The transverse-field Ising model on a gyroelongated square bipyramid, at Γ = 2

With Pauli matrices on 10 sites, H = C − Γ Σ Xᵢ and C = Σ J ZᵢZⱼ over 24 bonds:
J = 1 on the path 1–2–…–8, 1–4, 1–5, 1–6, 1–9, 2–6, 2–7, 2–9, 3–7, 3–8, 3–9, 4–8, 4–9, 5–8, 5–10, 6–10, 7–10, 8–10
Bound the lowest energy E₀.

Bounds are rounded outwards (lower ones down, upper ones up), and the values g(b) are rounded down before they are summed. Errors come from the printed bounds.

C is least, −8, in 34 configurations, such as {1,3,5,7} down, which frustrates 1–5, 2–6, 2–9, 3–7, 4–8, 4–9, 6–10, 8–10. So −8 − 10×2 = −28 ≤ E₀ ≤ −20, the energy with every X = 1. Give each site half of its bonds' energy, of size at most ½Σ|J|. Xᵢ anticommutes with that, so E₀ ≥ −2×√(2² + 2²) − 8×√(2² + 2.5²) ≥ −31.270. That ignores frustration. Sharing out only 0.3C, and bounding the rest by C's minimum, E₀ ≥ −0.7×8 − 2×√(2² + 0.6²) − 8×√(2² + 0.75²) ≥ −26.865.

No off-diagonal element is positive, so E₀ ≥ min Hψ/ψ over configurations, for any ψ > 0 (Barta). Take ψ = r^(C/2) with r = 0.836. If flipping site i raises C by 2bᵢ, then Hψ/ψ = Σ g(bᵢ) with g(b) = −b/2 − 2×0.836ᵇ, which is at least −3.317 at b = 5, −2.977 at 4, −2.669 at 3, −2.398 at 2, −2.172 at 1, −2 at 0, −1.893 at −1, −1.862 at −2, −1.924 at −3, −2.095 at −4, −2.398 at −5. The worst configuration at each value of C:
C | configurations | down spins of the worst | Hψ/ψ
−8 | 34 | {1,3,5,7} | 4g(3) + 4g(1) + 2g(0) ≥ −23.364
−6 | 112 | {5,6,7,9} | g(4) + 2g(3) + g(2) + 3g(1) + 3g(−1) ≥ −22.908
−4 | 176 | {5,7,9} | 2g(5) + g(4) + g(0) + 6g(−1) ≥ −22.969
−2 | 176 | {1,3,5} | g(5) + 2g(3) + g(1) + g(0) + 3g(−1) + g(−2) + g(−3) ≥ −22.292
0 | 132 | {5,6,9} | g(4) + 2g(3) + g(1) + g(0) + 2g(−1) + 3g(−3) ≥ −22.045
2 | 128 | {1,2,3} | 2g(3) + g(2) + g(1) + 3g(−1) + 2g(−3) + g(−4) ≥ −21.53
4 | 112 | {1,3} | 2g(5) + g(0) + 2g(−1) + 4g(−3) + g(−4) ≥ −22.211
6 | 64 | {5,9} | g(5) + g(4) + 2g(−1) + g(−2) + 4g(−3) + g(−5) ≥ −22.036
8 | 52 | {1,5} | 2g(3) + 2g(−1) + 2g(−2) + 2g(−3) + 2g(−5) ≥ −21.492
10 | 16 | {1,9} | g(3) + g(2) + 2g(−1) + 3g(−3) + g(−4) + 2g(−5) ≥ −21.516
14 | 16 | {1} | g(5) + g(−2) + 4g(−3) + g(−4) + 3g(−5) ≥ −22.164
16 | 4 | {9} | g(4) + 4g(−3) + g(−4) + 4g(−5) ≥ −22.36
24 | 2 | {} | 2g(−4) + 8g(−5) ≥ −23.374
So Barta's bound is E₀ ≥ −23.374.

The eigenvector certifies −22.11103 ≤ E₀ ≤ −22.11102. It has mean X ≈ 0.92, and weight ≈ 0.14 on the 34 minima of C. Optimized Barta and Rayleigh bounds, with sizes counted after symmetry, and errors from that upper end relative to the 2.11102 that it gains below −20:
  log ψ ∝ C (1 parameter): −23.363 (59%) and −22.079 (1.5%)
  a weight per bond (3 parameters): −23.315 (57%) and −22.079 (1.5%)
  + ZᵢZⱼ at distance 2 (6 parameters): −22.401 (14%) and −22.1088 (0.11%)
  + all ZᵢZⱼ (7 parameters): −22.341 (11%) and −22.1096 (0.067%)
  + any function of each bᵢ (12 parameters): −22.189 (3.7%) and −22.11088 (<0.01%)
Minimizing ⟨H⟩ subject only to ⟨O†O⟩ ≥ 0 needs no enumeration. It gives −22.236 (5.9%; 23 moments) with O spanned by 1 and single Paulis, −22.236 (5.9%; 54 moments) with bond ZZ too and −22.1184 (0.35%; 349 moments, 1 s) with all bond strings.

The two simple lower bounds at other fields, each retuned, with wC shared out among the sites and the rest bounded by C's minimum:
Γ | w | anticommutation ≥ | r | Barta ≥ | E₀ ≤
0.25 | 0.05 | −10.38 | 0.59 | −9.30 | −8.67
1 | 0.15 | −17.44 | 0.756 | −14.76 | −13.35
3 | 0.45 | −36.30 | 0.8764 | −32.60 | −31.55
10 | 1 | −102.86 | 0.9546 | −101.02 | −100.54